Band minimum with Raman-type spin–orbit coupling, in a rectangular lattice with plane group p2mg

A spin-½ particle in the infinite plane has H = p² + 1.5 p₁σy + 0.8 σz + V, where p₁ and p₂ are the components of −i∇ along ∇x and across it (on the side of ∇y), and

V = −C₁ − 0.5 C₂
C₁ = sin x sin y
C₂ = sin x sin 2y

The coordinates are the phases bᵢ·r of the cell's reciprocal basis, so ∇² = ∂x² + 2∂y², with energies in units of ħ²b₁²/2m. Reciprocal vectors G = (h, j) have integer entries, and |G|² = h² + 2j². Bound its least energy E₁ over all Bloch vectors.

Bounds are rounded outwards (lower ones down, upper ones up), and squared distances are rounded up. Percentages come from the printed numbers.

Term by term V ≥ −(1×1 + 0.5×1) = −1.5, and subdividing the cell proves V ≥ v = −1.3. First bound E₀, the least energy of p² + V, whose eigenfunction is positive and so fully symmetric.

function | t = p² | mean square
f₁ = 1 | 0 | 1
f₂ = cos y | 2 | 1/2
f₃ = sin x sin y | 3 | 1/4
f₄ = cos 2x | 4 | 1/2
f₅ = cos 2x cos y | 6 | 1/4
f₆ = cos 2y | 8 | 1/2
f₇ = sin x sin 2y | 9 | 1/4
f₈ = cos 2x cos 2y | 12 | 1/4
f₉ = cos 3y | 18 | 1/2
f₁₀ = cos 2x cos 3y | 22 | 1/4

C₁f₁ = f₃
C₂f₁ = f₇
Vf₁ = −f₃ − 0.5 f₇
C₁f₃ = (1/4) f₁ − (1/4) f₄ − (1/4) f₆ + (1/4) f₈
C₂f₃ = (1/4) f₂ − (1/4) f₅ − (1/4) f₉ + (1/4) f₁₀
Vf₃ = −0.25 f₁ − 0.125 f₂ + 0.25 f₄ + 0.125 f₅ + 0.25 f₆ − 0.25 f₈ + 0.125 f₉ − 0.125 f₁₀

Orthogonal to f₁ and f₃, p² + V ≥ t + v ≥ 2 − 1.3 = 0.7. So E = −0.093 is a lower bound if the Schur complement of p² + V − E on f₁ and f₃ is nonnegative. Each other function lowers that by at most the product of its couplings over t + v − E, which leaves [[a, b], [b, c]], with
a = 0.093 − 0.0625/7.793 ≥ 0.0849
c = 0.77325 − 0.0078125/0.793 − 0.03125/2.793 − (1/256)/4.793 − 0.03125/6.793 − 0.015625/10.793 − 0.0078125/16.793 − (1/256)/20.793 ≥ 0.7446
b = −0.25
As a > 0 and ac ≥ b², E₀ ≥ −0.093. From above, f₁ + u f₃ has energy (−0.5 u + 0.75 u²)/(1 + 0.25 u²), and u = 0.32 gives E₀ ≤ −0.081. More functions give −0.0903 ≤ E₀ ≤ −0.0902.

Without V the least energy is min [p² − √(2.25 p² + 0.64)] = −3049/3600, so E₁ ≥ −2.147. Multiplying the minimizing spinor plane wave by that eigenfunction gives E₁ ≤ E₀ − 3049/3600 ≤ −0.937. Completing squares, H = (p₁ + 0.75σy)² + p₂² − 0.5625 + 0.8σz + V. A gauge field, even a matrix one, can't bring the kinetic energy below that of the spinor's modulus, so this diamagnetic inequality gives E₁ ≥ E₀ − 0.5625 − 0.8 ≥ −1.453. Or give a share s of p² to the spin terms and the rest to V, and add the two parts' least energies. These rows include the best of s = 0.1, 0.2, …, 0.9:

s | spin part ≥ | lattice part ≥ | E₁ ≥
0.5 | −1.268 | −0.180 | −1.448
0.7 | −1.003 | −0.291 | −1.294
0.9 | −0.881 | −0.618 | −1.499

V's symmetries, with the spin turned to match and time reversed for each reflection, leave 1/4 of the zone, a quadrilateral with corners Γ = (0, 0), X = (1/2, 0), Y = (0, 1/2) and S = (1/2, 1/2). Keep 86 spinor waves, and use H ≥ p² − 1.5 |p| − 2.1 on the rest, with |p| ≥ |G| − max |k|, in a Schur complement at energy 0.8, to get a lower matrix. Cut the domain into cells, and let μ be the lower matrix's least eigenvalue at k, which is at most the lowest band there. For any point c, μ − |k − c|² is concave in k, so its least value at the corners bounds the whole cell. With rounded entries, eight triangles give E₁ ≥ −0.956:

corners | μ there | c | squared distance to c | least difference
Γ, Y, (1/4, 1/4) | −0.908, −0.624, −0.823 | (0, 0.11) | 0.025, 0.305, 0.102 | −0.933
Γ, (1/4, 0), (1/4, 1/4) | −0.908, −0.926, −0.823 | (0.16, 0.02) | 0.027, 0.009, 0.114 | −0.937
(1/4, 0), (3/8, 0), (3/8, 1/8) | −0.926, −0.942, −0.915 | (0.38, 0.01) | 0.018, 0.001, 0.027 | −0.944
(1/4, 0), (3/8, 1/8), (1/4, 1/4) | −0.926, −0.915, −0.823 | (0.3, 0.05) | 0.008, 0.017, 0.083 | −0.934
(1/4, 1/4), Y, S | −0.823, −0.624, −0.648 | (0.26, 0.26) | 0.001, 0.183, 0.173 | −0.824
(1/4, 1/4), X, (1/2, 1/4) | −0.823, −0.948, −0.842 | (0.46, 0.04) | 0.133, 0.005, 0.090 | −0.956
(1/4, 1/4), (1/2, 1/4), S | −0.823, −0.842, −0.648 | (0.41, 0.25) | 0.026, 0.009, 0.134 | −0.851
(3/8, 0), X, (3/8, 1/8) | −0.942, −0.948, −0.915 | (0.46, 0.01) | 0.008, 0.002, 0.034 | −0.950

Ritz's value at X gives E₁ ≤ −0.94684. The slack is the distance to the best upper bound, as a share of E₀ − E₁ ≈ 0.857. Now bisect the worst cell repeatedly, each half keeping its parent's bound if that is better. Here the corner values and distances aren't rounded.

method | E₁ ≥ | slack | time
diamagnetic | −1.453 | 59% | –
sharing, s = 0.7 | −1.294 | 41% | –
two triangles | −1.012 | 7.6% | 12 ms
eight triangles | −0.9527 | 0.68% | 66 ms
30 triangles | −0.94751 | 0.078% | 0.3 s

So −0.94751 ≤ E₁ ≤ −0.94684. At Γ the band is at least −0.908, so the minimum isn't there. The spin terms gain between 1.01 and 1.02 times what they do without V. At other couplings:

spin–orbit terms times | E₀ − E₁ | without V | a near-best k
0.5 | [0.803, 0.804] | 0.800 | (0, 0)
1 | [0.856, 0.858] | 0.847 | (0.50, 0)
1.5 | [1.413, 1.414] | 1.392 | (0, 0)